Josephson-coupled rotors on a graph of six sites and seven bonds

Each site has an angle θᵢ of period 2π, with Lᵢ = −i∂/∂θᵢ and θᵢⱼ = θᵢ − θⱼ. Enclose the lowest eigenvalue E₀ of
  (a) H = L₁² + L₂² + 3L₃² + L₄² + 2L₅² + 2L₆² − 30 cos θ₁₂ − 8 cos θ₁₃ − 8 cos θ₂₃ − 8 cos θ₃₄ − 8 cos θ₃₅ − 30 cos θ₄₆ − 30 cos θ₅₆
  (b) H = 3L₁² + 3L₂² + L₃² + L₄² + L₅² + L₆² − 60 cos θ₁₂ − 60 cos θ₁₃ − 60 cos θ₂₃ − 16 cos θ₃₄ − 60 cos θ₃₅ − 20 cos θ₄₆ − 16 cos θ₅₆
  (c) H = L₁² + L₂² + L₃² + L₄² + L₅² + 3L₆² − 8 cos θ₁₂ − 30 cos θ₁₃ − 30 cos θ₂₃ − 40 cos θ₃₄ − 40 cos θ₃₅ − 8 cos θ₄₆ − 8 cos θ₅₆
  (d) H = L₁² + L₂² + L₃² + L₄² + L₅² + 2L₆² − 12 cos θ₁₂ − 12 cos θ₁₃ − 12 cos θ₂₃ − 12 cos θ₃₄ − 12 cos θ₃₅ − 40 cos θ₄₆ − 40 cos θ₅₆

Bounds are rounded outwards (lower ones down, upper ones up). Percentages come from the rounded numbers as printed.

(a) For positive ψ, the least value of Hψ/ψ is a lower bound (Barta). Take ln ψ = (5/2) cos θ₁₂ + (1/2) cos θ₁₃ + (1/2) cos θ₂₃ + (1/2) cos θ₃₄ + (1/2) cos θ₃₅ + (3/2) cos θ₄₆ + (3/2) cos θ₅₆. With aᵢⱼ for its coefficients and sᵢ = Σⱼ aᵢⱼ, Lᵢ²ψ/ψ = Σⱼ aᵢⱼ cos θᵢⱼ − (Σⱼ aᵢⱼ sin θᵢⱼ)², and by Cauchy–Schwarz the square is at most sᵢΣⱼ aᵢⱼ sin²θᵢⱼ. The sites have s = 3, 3, 2, 2, 2, 3. For H = Σ CᵢLᵢ² − Σ Jᵢⱼ cos θᵢⱼ, a bond with cosine c then contributes at least −aᵢⱼ(Cᵢsᵢ + Cⱼsⱼ)(1 − c²) − [Jᵢⱼ − aᵢⱼ(Cᵢ + Cⱼ)]c:
  1–2: −15(1 − c²) − 25c ≥ −305/12, at c = 5/6
  1–3, 2–3: −(9/2)(1 − c²) − 6c ≥ −13/2, at c = 2/3
  3–4: −4(1 − c²) − 6c ≥ −25/4, at c = 3/4
  3–5: −5(1 − c²) − (11/2)c ≥ −521/80, at c = 11/20
  4–6: −12(1 − c²) − (51/2)c ≥ −51/2, at c = 1
  5–6: −15(1 − c²) − 24c ≥ −123/5, at c = 4/5
Adding the minima, E₀ ≥ −101.2792.

For an upper bound, take cos¹²(θ₁₂/2) cos⁴(θ₁₃/2) cos⁴(θ₃₄/2) cos⁸(θ₄₆/2) cos⁸(θ₅₆/2). These bonds form a tree, so their angles are independent. A power n has ⟨cos θ⟩ = n/(n + 1), and adds n²/(8n − 4) to ⟨L²⟩ at each end. A bond outside the tree has the product of these means along its path, as the sines average to 0. So ⟨H⟩ = 2·(36/23) + 4·(4/7) + 4·(4/7) + 3·(16/15) + 4·(16/15) − 30·(12/13) − 8·(4/5) − 8·(12/13)·(4/5) − 8·(4/5) − 8·(4/5)·(8/9)·(8/9) − 30·(8/9) − 30·(8/9) ≤ −89.6215.

Hence −101.2792 ≤ E₀ ≤ −89.6215, a gap of 36% of the trial energy's height above the classical minimum (122 − 89.6215 = 32.3785).

(b) Take ln ψ = (3/2) cos θ₁₂ + (3/2) cos θ₁₃ + (3/2) cos θ₂₃ + cos θ₃₄ + (5/2) cos θ₃₅ + (3/2) cos θ₄₆ + cos θ₅₆. The sites have s = 3, 3, 13/2, 5/2, 7/2, 5/2. The bonds give
  1–2: −27(1 − c²) − 51c ≥ −613/12, at c = 17/18
  1–3, 2–3: −(93/4)(1 − c²) − 54c ≥ −54, at c = 1
  3–4: −9(1 − c²) − 14c ≥ −130/9, at c = 7/9
  3–5: −25(1 − c²) − 55c ≥ −55, at c = 1
  4–6: −(15/2)(1 − c²) − 17c ≥ −17, at c = 1
  5–6: −6(1 − c²) − 14c ≥ −14, at c = 1
Adding the minima, E₀ ≥ −9343/36 ≥ −259.5278.

For an upper bound, take cos¹²(θ₁₂/2) cos¹⁴(θ₁₃/2) cos¹⁰(θ₃₄/2) cos¹⁶(θ₃₅/2) cos¹⁰(θ₄₆/2). So ⟨H⟩ = 6·(36/23) + 4·(49/27) + 2·(25/19) + 2·(64/31) + 2·(25/19) − 60·(12/13) − 60·(14/15) − 60·(12/13)·(14/15) − 16·(10/11) − 60·(16/17) − 20·(10/11) − 16·(16/17)·(10/11)·(10/11) ≤ −238.6773.

Hence −259.5278 ≤ E₀ ≤ −238.6773, a gap of 39% of the trial energy's height above the classical minimum (292 − 238.6773 = 53.3227).

(c) Take ln ψ = cos θ₁₂ + (3/2) cos θ₁₃ + (3/2) cos θ₂₃ + 2 cos θ₃₄ + 2 cos θ₃₅ + (1/2) cos θ₄₆ + (1/2) cos θ₅₆. The sites have s = 5/2, 5/2, 7, 5/2, 5/2, 1. The bonds give
  1–2: −5(1 − c²) − 6c ≥ −34/5, at c = 3/5
  1–3, 2–3: −(57/4)(1 − c²) − 27c ≥ −2055/76, at c = 18/19
  3–4, 3–5: −19(1 − c²) − 36c ≥ −685/19, at c = 18/19
  4–6, 5–6: −(11/4)(1 − c²) − 6c ≥ −6, at c = 1
Adding the minima, E₀ ≥ −144.9843.

For an upper bound, take cos¹²(θ₁₃/2) cos¹²(θ₂₃/2) cos¹²(θ₃₄/2) cos¹²(θ₃₅/2) cos⁴(θ₄₆/2). So ⟨H⟩ = 2·(36/23) + 2·(36/23) + 2·(36/23) + 2·(36/23) + 4·(4/7) − 8·(12/13)·(12/13) − 30·(12/13) − 30·(12/13) − 40·(12/13) − 40·(12/13) − 8·(4/5) − 8·(12/13)·(12/13)·(4/5) ≤ −133.0931.

Hence −144.9843 ≤ E₀ ≤ −133.0931, a gap of 38% of the trial energy's height above the classical minimum (164 − 133.0931 = 30.9069).

(d) Take ln ψ = cos θ₁₂ + cos θ₁₃ + cos θ₂₃ + (1/2) cos θ₃₄ + cos θ₃₅ + 2 cos θ₄₆ + (3/2) cos θ₅₆. The sites have s = 2, 2, 7/2, 5/2, 5/2, 7/2. The bonds give
  1–2: −4(1 − c²) − 10c ≥ −10, at c = 1
  1–3, 2–3: −(11/2)(1 − c²) − 10c ≥ −221/22, at c = 10/11
  3–4: −3(1 − c²) − 11c ≥ −11, at c = 1
  3–5: −6(1 − c²) − 10c ≥ −61/6, at c = 5/6
  4–6: −19(1 − c²) − 34c ≥ −650/19, at c = 17/19
  5–6: −(57/4)(1 − c²) − (71/2)c ≥ −71/2, at c = 1
Adding the minima, E₀ ≥ −120.9682.

For an upper bound, take cos⁸(θ₁₂/2) cos⁸(θ₁₃/2) cos⁸(θ₃₄/2) cos¹⁰(θ₄₆/2) cos¹⁰(θ₅₆/2). So ⟨H⟩ = 2·(16/15) + 2·(16/15) + 2·(16/15) + 3·(25/19) + 3·(25/19) − 12·(8/9) − 12·(8/9) − 12·(8/9)·(8/9) − 12·(8/9) − 12·(8/9)·(10/11)·(10/11) − 40·(10/11) − 40·(10/11) ≤ −108.7294.

Hence −120.9682 ≤ E₀ ≤ −108.7294, a gap of 39% of the trial energy's height above the classical minimum (140 − 108.7294 = 31.2706).